Three Coulomb attractions of strengths 4, 2 and 3 between masses 2, 2 and 3

In the 3D continuum (ħ = 1), three particles with masses 2, 2 and 3 have
H = p₁²/4 + p₂²/4 + p₃²/6 − 4/r₁₂ − 2/r₁₃ − 3/r₂₃.
E is the bottom of the spectrum at zero total momentum, with no exchange symmetry imposed.

Final and intermediate bounds are rounded outwards (lower ones down, upper ones up), with their coefficients rounded in the safe direction and the minima after the result to the nearest. Gaps come from the printed bounds.

1. Pairs. If the momentum k is conjugate to a separation r, then ak² − g/r is a hydrogen atom, so at least −g²/(4a). A sum of such terms is at least the sum of their minima. If each particle splits its kinetic energy equally among its pairs, they get a = 1/4, 5/24, 5/24, and E ≥ −(16/(1/4) + 4/(5/24) + 9/(5/24))/4 = −31.6.

2. Pairs at zero total momentum. Each of these momenta is conjugate to its pair's separation, and is squared using p₁ + p₂ + p₃ = 0:
k₁₂ = 0.56p₁ − 0.44p₂, k₁₂² = 0.56p₁² + 0.44p₂² − 0.2464p₃²
k₁₃ = p₁/2 − p₃/2, k₁₃² = p₁²/2 − p₂²/4 + p₃²/2
k₂₃ = 0.45p₂ − 0.55p₃, k₂₃² = −0.2475p₁² + 0.45p₂² + 0.55p₃²
The kinetic energy is at least 0.389k₁₂² + 0.207k₁₃² + 0.289k₂₃², term by term:
p₁²: 0.56·0.389 + (1/2)·0.207 − 0.2475·0.289 ≤ 1/4
p₂²: 0.44·0.389 − (1/4)·0.207 + 0.45·0.289 ≤ 1/4
p₃²: −0.2464·0.389 + (1/2)·0.207 + 0.55·0.289 ≤ 1/6
So E ≥ −(16/0.389 + 4/0.207 + 9/0.289)/4 ≥ −22.90.

3. Local energy. The positive ψ = exp(−4r₁₂ − 2.4r₁₃ − 3.6r₂₃) cancels every 1/r, and by Barta's inequality E is at least the least value of
Hψ/ψ = −8 − 2.4 − 5.4 − 4.8·cos θ₁ − 7.2·cos θ₂ − 2.88·cos θ₃,
where θᵢ is the triangle's angle at i. With unit vectors eᵢ along the opposite sides, taken round the triangle, Σ wᵢ cos θᵢ = w₁w₂w₃(Σ 1/wᵢ² − |Σ eᵢ/wᵢ|²)/2. Here that vector's length is at least 25/72 − 5/36 − 5/24 ≥ 0, so the cosine terms are largest on a line with particle 3 in the middle, where they give 7.2 + 4.8 − 2.88 = 9.12. So E ≥ −24.92.

4. A trial state. Any state's mean energy bounds E from above. Put r₁₂ = x + y, r₁₃ = x + z, r₂₃ = y + z, with volume r₁₂r₁₃r₂₃ dx dy dz. For the weight exp(−αx − βy − γz), let Π = αβγ. In units of 1/Π³, the overlap (the integral of 1) is 2(α + β + γ)(αβ + αγ + βγ) − 4Π, and the integral of 1/r₁₂ is 2α²β² + (α + β + γ)Π. By parts, ψ = e^(−F) has ⟨p²⟩ = ⟨∇²F⟩/2. Take ψ = exp(−2r₁₂ − 3r₁₃/2 − 2r₂₃).
ψ² has (α, β, γ) = (7, 8, 7), Π = 392 and overlap 2·22·161 − 4·392 = 5516. 1/r₁₂ gives 2·56² + 8624 = 14896, 1/r₁₃ gives 2·49² + 8624 = 13426 and 1/r₂₃ gives 2·56² + 8624 = 14896.
Then p₁² gives 2·14896 + (3/2)·13426 = 49931, p₂² gives 2·14896 + 2·14896 = 59584 and p₃² gives (3/2)·13426 + 2·14896 = 49931. The kinetic energy is (1/4)·49931 + (1/4)·59584 + (1/6)·49931 = 428407/12 and the net attraction is 4·14896 + 2·13426 + 3·14896 = 131124.
Multiplying the exponents by λ gives ⟨H⟩ ≤ 6.4722λ² − 23.771λ. At λ ≈ 1.836, E ≤ −23.771²/(4·6.4722) ≤ −21.82.

Result: −22.90 ≤ E ≤ −21.82. Relative to the trial state's total binding, 21.82, the gaps are 44.8% (equal shares), 4.9% (tuned shares) and 14.2% (local energy). A large basis gives −21.87 (uncertified), 1.03 above the lower bound and 0.05 below the upper.

In the trial state at λ = 1.836, ⟨p₁²⟩ ≈ 30.513, ⟨p₂²⟩ ≈ 36.413 and ⟨p₃²⟩ ≈ 30.513. The pair terms of step 2 then average:
12: 0.389·25.591 − 4·4.9581 ≈ −9.88, against the minimum −10.28
13: 0.207·21.410 − 2·4.4688 ≈ −4.51, against the minimum −4.83
23: 0.289·25.616 − 3·4.9581 ≈ −7.47, against the minimum −7.79

Second case. Three particles with masses 2, 2 and 3 have
H = p₁²/4 + p₂²/4 + p₃²/6 − 6/r₁₂ − 1/r₁₃ − 4/r₂₃.

1. Pairs. If each particle splits its kinetic energy equally among its pairs, they get a = 1/4, 5/24, 5/24, and E ≥ −(36/(1/4) + 1/(5/24) + 16/(5/24))/4 = −56.4.

2. Pairs at zero total momentum.
k₁₂ = 5p₁/8 − 3p₂/8, k₁₂² = 5p₁²/8 + 3p₂²/8 − 15p₃²/64
k₁₃ = p₁/2 − p₃/2, k₁₃² = p₁²/2 − p₂²/4 + p₃²/2
k₂₃ = 0.32p₂ − 0.68p₃, k₂₃² = −0.2176p₁² + 0.32p₂² + 0.68p₃²
The kinetic energy is at least 0.443k₁₂² + 0.0901k₁₃² + 0.331k₂₃², term by term:
p₁²: (5/8)·0.443 + (1/2)·0.0901 − 0.2176·0.331 ≤ 1/4
p₂²: (3/8)·0.443 − (1/4)·0.0901 + 0.32·0.331 ≤ 1/4
p₃²: −(15/64)·0.443 + (1/2)·0.0901 + 0.68·0.331 ≤ 1/6
So E ≥ −(36/0.443 + 1/0.0901 + 16/0.331)/4 ≥ −35.18.

3. Local energy. The positive ψ = exp(−6r₁₂ − 1.2r₁₃ − 4.8r₂₃) cancels every 1/r, and by Barta's inequality E is at least the least value of
Hψ/ψ = −18 − 0.6 − 9.6 − 3.6·cos θ₁ − 14.4·cos θ₂ − 1.92·cos θ₃,
where θᵢ is the triangle's angle at i. With unit vectors eᵢ along the opposite sides, taken round the triangle, Σ wᵢ cos θᵢ = w₁w₂w₃(Σ 1/wᵢ² − |Σ eᵢ/wᵢ|²)/2. Here that vector's length is at least 25/48 − 5/72 − 5/18 ≥ 0, so the cosine terms are largest on a line with particle 3 in the middle, where they give 14.4 + 3.6 − 1.92 = 16.08. So E ≥ −44.28.

4. A trial state. Take ψ = exp(−3r₁₂ − 3r₁₃/2 − 5r₂₃/2).
ψ² has (α, β, γ) = (9, 11, 8), Π = 792 and overlap 2·28·259 − 4·792 = 11336. 1/r₁₂ gives 2·99² + 22176 = 41778, 1/r₁₃ gives 2·72² + 22176 = 32544 and 1/r₂₃ gives 2·88² + 22176 = 37664.
Then p₁² gives 3·41778 + (3/2)·32544 = 174150, p₂² gives 3·41778 + (5/2)·37664 = 219494 and p₃² gives (3/2)·32544 + (5/2)·37664 = 142976. The kinetic energy is (1/4)·174150 + (1/4)·219494 + (1/6)·142976 = 366721/3 and the net attraction is 6·41778 + 32544 + 4·37664 = 433868.
Multiplying the exponents by λ gives ⟨H⟩ ≤ 10.784λ² − 38.273λ. At λ ≈ 1.775, E ≤ −38.273²/(4·10.784) ≤ −33.95.

Result: −35.18 ≤ E ≤ −33.95. Relative to the trial state's total binding, 33.95, the gaps are 66.1% (equal shares), 3.6% (tuned shares) and 30.4% (local energy). A large basis gives −34.12 (uncertified).

In the trial state at λ = 1.775, ⟨p₁²⟩ ≈ 48.402, ⟨p₂²⟩ ≈ 61.004 and ⟨p₃²⟩ ≈ 39.737. The pair terms of step 2 then average:
12: 0.443·43.814 − 6·6.5416 ≈ −19.84, against the minimum −20.32
13: 0.0901·28.819 − 5.0958 ≈ −2.50, against the minimum −2.77
23: 0.331·36.010 − 4·5.8975 ≈ −11.67, against the minimum −12.08

Third case. Three particles with masses 2, 2 and 3 have
H = p₁²/4 + p₂²/4 + p₃²/6 − 6/r₁₂ − 3/r₁₃ − 4/r₂₃.

1. Pairs. If each particle splits its kinetic energy equally among its pairs, they get a = 1/4, 5/24, 5/24, and E ≥ −(36/(1/4) + 9/(5/24) + 16/(5/24))/4 = −66.

2. Pairs at zero total momentum.
k₁₂ = 0.54p₁ − 0.46p₂, k₁₂² = 0.54p₁² + 0.46p₂² − 0.2484p₃²
k₁₃ = p₁/2 − p₃/2, k₁₃² = p₁²/2 − p₂²/4 + p₃²/2
k₂₃ = 0.43p₂ − 0.57p₃, k₂₃² = −0.2451p₁² + 0.43p₂² + 0.57p₃²
The kinetic energy is at least 0.395k₁₂² + 0.21k₁₃² + 0.28k₂₃², term by term:
p₁²: 0.54·0.395 + (1/2)·0.21 − 0.2451·0.28 ≤ 1/4
p₂²: 0.46·0.395 − (1/4)·0.21 + 0.43·0.28 ≤ 1/4
p₃²: −0.2484·0.395 + (1/2)·0.21 + 0.57·0.28 ≤ 1/6
So E ≥ −(36/0.395 + 9/0.21 + 16/0.28)/4 = −3775/79 ≥ −47.79.

3. Local energy. The positive ψ = exp(−6r₁₂ − 3.6r₁₃ − 4.8r₂₃) cancels every 1/r, and by Barta's inequality E is at least the least value of
Hψ/ψ = −18 − 5.4 − 9.6 − 10.8·cos θ₁ − 14.4·cos θ₂ − 5.76·cos θ₃,
where θᵢ is the triangle's angle at i. With unit vectors eᵢ along the opposite sides, taken round the triangle, Σ wᵢ cos θᵢ = w₁w₂w₃(Σ 1/wᵢ² − |Σ eᵢ/wᵢ|²)/2. Here that vector's length is at least 25/144 − 5/72 − 5/54 ≥ 0, so the cosine terms are largest on a line with particle 3 in the middle, where they give 14.4 + 10.8 − 5.76 = 19.44. So E ≥ −52.44.

4. A trial state. Take ψ = exp(−7r₁₂/2 − 5r₁₃/2 − 3r₂₃).
ψ² has (α, β, γ) = (12, 13, 11), Π = 1716 and overlap 2·36·431 − 4·1716 = 24168. 1/r₁₂ gives 2·156² + 61776 = 110448, 1/r₁₃ gives 2·132² + 61776 = 96624 and 1/r₂₃ gives 2·143² + 61776 = 102674.
Then p₁² gives (7/2)·110448 + (5/2)·96624 = 628128, p₂² gives (7/2)·110448 + 3·102674 = 694590 and p₃² gives (5/2)·96624 + 3·102674 = 549582. The kinetic energy is (1/4)·628128 + (1/4)·694590 + (1/6)·549582 = 844553/2 and the net attraction is 6·110448 + 3·96624 + 4·102674 = 1363256.
Multiplying the exponents by λ gives ⟨H⟩ ≤ 17.473λ² − 56.407λ. At λ ≈ 1.614, E ≤ −56.407²/(4·17.473) ≤ −45.52.

Result: −47.79 ≤ E ≤ −45.52. Relative to the trial state's total binding, 45.52, the gaps are 45.0% (equal shares), 5.0% (tuned shares) and 15.2% (local energy). A large basis gives −45.62 (uncertified).

In the trial state at λ = 1.614, ⟨p₁²⟩ ≈ 67.704, ⟨p₂²⟩ ≈ 74.868 and ⟨p₃²⟩ ≈ 59.238. The pair terms of step 2 then average:
12: 0.395·56.285 − 6·7.3760 ≈ −22.02, against the minimum −22.78
13: 0.21·44.754 − 3·6.4528 ≈ −9.96, against the minimum −10.71
23: 0.28·49.365 − 4·6.8568 ≈ −13.60, against the minimum −14.29